Exactly solvable pieces for the spin-1 Heisenberg model on the J₁–J₂ body-centred cubic lattice, J = (1, 3/4)

Spins 1 sit on the infinite J₁–J₂ body-centred cubic lattice. Its 3D cell has one site (A), and A(1,0,0) is A shifted by (1,0,0) cells. Each cell's seven bonds form two symmetry classes:
class 1, J₁ = 1: A–A(1,0,0), A–A(0,1,0), A–A(0,0,1), A–A(1,1,1) (first neighbours, making a connected net)
class 2, J₂ = 3/4: A–A(1,1,0), A–A(1,0,1), A–A(0,1,1) (second neighbours, making separate nets)
H = Σ J Sᵢ·Sⱼ counts each bond once, with ħ = 1. Bound the ground-state energy per site, e.

Decimal bounds are rounded outwards (lower ones down, upper ones up). Gaps and percentages come from the printed numbers.

Let cₖ be the mean of ⟨S·S⟩ over class k. The classes have 4 and 3 bonds per site, so e = 4c₁ + (9/4)c₂. An operator inequality on a small piece, averaged over its symmetry copies, constrains c₁ and c₂ in any state. Minimizing e under such constraints gives a lower bound. A piece's sites are numbered as listed, and a sum of spins shares its letter with its quantum number.

Single bonds allow −2 ≤ c₁, c₂ ≤ 1, so e ≥ −25/2, with the optimum c = (−2, −2).

Stars.
(a) On the eight-arm star {A, A(1,0,0), A(−1,0,0), A(0,1,0), A(0,−1,0), A(0,0,1), A(0,0,−1), A(1,1,1), A(−1,−1,−1)}, K = S₂+…+S₉ and T = S₁+K give S₁·K = (1/2)T(T+1) − (1/2)K(K+1) − 1, with minimum −9 at (K, T) = (8, 7) (next −8 at (7, 6), then −7 at (6, 5)). Its eight bonds of class 1 give 8c₁ ≥ −9, which the last optimum's −16 violates.
(b) On the 14-arm star {A, A(1,0,0), A(−1,0,0), A(0,1,0), A(0,−1,0), A(0,0,1), A(0,0,−1), A(1,1,0), A(−1,−1,0), A(1,0,1), A(−1,0,−1), A(0,1,1), A(0,−1,−1), A(1,1,1), A(−1,−1,−1)}, K = S₂+…+S₁₅ and T = S₁+K give S₁·K = (1/2)T(T+1) − (1/2)K(K+1) − 1, with minimum −15 at (K, T) = (14, 13) (next −14 at (13, 12), then −13 at (12, 11)). Its eight class-1 and six class-2 bonds give 8c₁ + 6c₂ ≥ −15, which the last optimum's −28 violates.
By (a) and (b), e = (1/8)(8c₁) + (3/8)(8c₁ + 6c₂) ≥ −9/8 − 45/8 = −27/4, now at c = (−9/8, −1).

Simplices.
(c) On the tetrahedron {A, A(1,0,0), A(0,0,−1), A(0,−1,−1)}, T = S₁+S₂+S₃+S₄ gives S₁·S₂ + S₁·S₃ + S₁·S₄ + S₂·S₃ + S₂·S₄ + S₃·S₄ = (1/2)T(T+1) − 4, with minimum −4 at T = 0 (next −3 at 1, then −1 at 2). Its bonds 1–2, 1–3, 2–4, 3–4 (class 1) and 1–4, 2–3 (class 2) give 4c₁ + 2c₂ ≥ −4, which the last optimum's −13/2 violates.
The new optimum also rests on a piece of an earlier kind.
(d) On the six-arm star {A, A(1,1,0), A(−1,−1,0), A(1,0,1), A(−1,0,−1), A(0,1,1), A(0,−1,−1)}, K = S₂+…+S₇ and T = S₁+K give S₁·K = (1/2)T(T+1) − (1/2)K(K+1) − 1, with minimum −7 at (K, T) = (6, 5) (next −6 at (5, 4), then −5 at (4, 3)). Its six bonds of class 2 give 6c₂ ≥ −7, which the last optimum's −6 satisfies.
By (d) and (c), e = (1/24)(6c₂) + (4c₁ + 2c₂) ≥ −7/24 − 4 = −103/24, now at c = (−5/12, −7/6).

Complete multipartite pieces.
(e) On the complete multipartite graph of 1 + 1 + 2 + 2 sites {A, A(1,1,0), A(1,0,0), A(0,1,0), A(0,0,−1), A(1,1,1)}, K = S₃+S₄, L = S₅+S₆ and T = S₁+S₂+K+L give S₁·S₂ + S₁·K + S₁·L + S₂·K + S₂·L + K·L = (1/2)T(T+1) − (1/2)L(L+1) − (1/2)K(K+1) − 2, with minimum −8 at (K, L, T) = (2, 2, 0) (next −7 at (2, 2, 1)). Its eight class-1 and five class-2 bonds give 8c₁ + 5c₂ ≥ −8, which the last optimum's −55/6 violates.
By (c) and (e), e = (1/2)(4c₁ + 2c₂) + (1/4)(8c₁ + 5c₂) ≥ −2 − 2 = −4, now at c = (−1, 0).

Pieces with weighted inner bonds.
(f) On the 6-site piece {A, A(1,1,0), A(1,0,0), A(0,1,0), A(0,0,−1), A(1,1,1)}, K = S₁+S₂, L = S₃+S₄, M = S₅+S₆, N = L+M and T = K+N give 3K·N + 2L·M + 4S₁·S₂ = (3/2)T(T+1) − (1/2)N(N+1) − M(M+1) − L(L+1) + (1/2)K(K+1) − 8, with minimum −20 at (K, L, M, N, T) = (0, 2, 2, 0, 0), (1, 2, 2, 1, 0), (2, 2, 2, 2, 0) and (2, 2, 2, 3, 1) (next −19 at (1, 2, 2, 2, 1)). Its eight class-1 and five class-2 bonds, counted with their weights, give 24c₁ + 12c₂ ≥ −20, which the last optimum's −24 violates.
By (d) and (f), e = (1/24)(6c₂) + (1/6)(24c₁ + 12c₂) ≥ −7/24 − 10/3 = −29/8, now at c = (−1/4, −7/6).

Trial states give upper bounds.
Point the spins in a plane, and turn them by 90°, 90° and 90° per cell along the three axes. Then c₁ = cos 90° and c₂ = cos 180°, so e ≤ −9/4 = −2.25.
Put A up, reversing with each step along the first, second or third axis. Then 4 of 4 and 0 of 3 bonds are antiparallel, so c = (−1, 1) and e ≤ −7/4 = −1.75.
On each antiparallel bond, with i up and j down, now apply exp(−2iθ SˣᵢSʸⱼ), and write s = sin θ, u = cos θ. These gates commute, and a partner of spin S shortens a site's mean spin by u^(2S). Summing 2S over a site's partners gives m = 16. With g = uᵐ⁻¹, a gated bond's ⟨S·S⟩ is multiplied by gᵢgⱼ + s(gᵢ + gⱼ), and any other's by u^(2S) for each partner that its ends don't share:
  c₁ = −u³⁰ − 2su¹⁵
  c₂ = u¹⁶
At s = 0.09, c ≈ (−1.0545, 0.9370) and e ≤ −2.1097.

Each row keeps the pieces above it, except in the last column. Gaps run from the exact fractions above to the −9/4 of the coplanar state, relative to its magnitude.
pieces added | inequalities kept for these pieces (the strongest for each left side) | e ≥ | gap | e ≥ from these and single bonds
single bonds | 4 | −12.5000 | 456% | −12.5000
stars | 6 | −6.7500 | 200% | −6.7500
simplices | 1 | −4.2917 | 91% | −4.5000
complete multipartite pieces | 7 | −4.0000 | 78% | −4.1000
pieces with weighted inner bonds | 81 | −3.6250 | 61% | −3.6667
The last column also rests on:
  8c₁ ≥ −10, from equal weights on the complete bipartite graph of 2 + 4 sites {A, A(1,1,0), A(1,0,0), A(0,1,0), A(0,0,−1), A(1,1,1)}
  16c₁ + 13c₂ ≥ −20, from weights 3 (3–5, 3–6, 4–5, 4–6), 2 (1–3, 1–4, 1–5, 1–6, 2–3, 2–4, 2–5, 2–6) and 1 (1–2) on the 6-site piece {A, A(1,1,0), A(1,0,0), A(0,1,0), A(0,0,−1), A(1,1,1)}
  for simplices, e = (1/4)c₂ + (4c₁ + 2c₂) ≥ −1/2 − 4 = −9/2
  for complete multipartite pieces, e = (1/20)(8c₁) + (9/20)(8c₁ + 5c₂) ≥ −1/2 − 18/5 = −41/10
  for pieces with weighted inner bonds, e = (1/20)(16c₁ + 13c₂) + (2/15)(24c₁ + 12c₂) ≥ −1 − 8/3 = −11/3
Of the inequalities kept in all rows together, 87 aren't printed above, as no bound in the table needs them.

So −3.6250 ≤ e ≤ −2.2500. The coplanar state, with c = (0, −1), leaves slack 1 in (d) and 8 in (f). Multiplied by 1/24 and 1/6, that is 3% and 97% of the gap of 11/8. With e ≤ −9/4, single bonds and the lettered inequalities force −1.125 ≤ c₁ ≤ 0.094; c₂ ≥ −1.167.

Varying J₂ alone also uses:
  48c₁ + 22c₂ ≥ −38, from weights 10 (1–2), 6 (1–3, 1–4, 1–5, 1–6, 2–3, 2–4, 2–5, 2–6) and 3 (3–5, 3–6, 4–5, 4–6) on the 6-site piece {A, A(1,1,0), A(1,0,0), A(0,1,0), A(0,0,−1), A(1,1,1)}
  16c₁ + 4c₂ ≥ −14, from weights 2 (1–2, 1–3, 1–4, 1–5, 1–6, 1–7, 1–8, 1–9) and 1 (2–3, 4–5, 6–7, 8–9) on the four-triangle windmill {A, A(1,0,0), A(1,1,1), A(−1,0,0), A(−1,−1,−1), A(0,1,0), A(0,0,−1), A(0,−1,0), A(0,0,1)}
The bound is then a broken line:
J₂ | optimal c | e ≥
0 to 1/3 | (−9/8, 1) | −9/2 + 3J₂
1/3 to 11/18 | (−39/40, 2/5) | −39/10 + (6/5)J₂
11/18 to 2/3 | (−1/3, −1) | −4/3 − 3J₂
2/3 to 2 | (−1/4, −7/6) | −1 − (7/2)J₂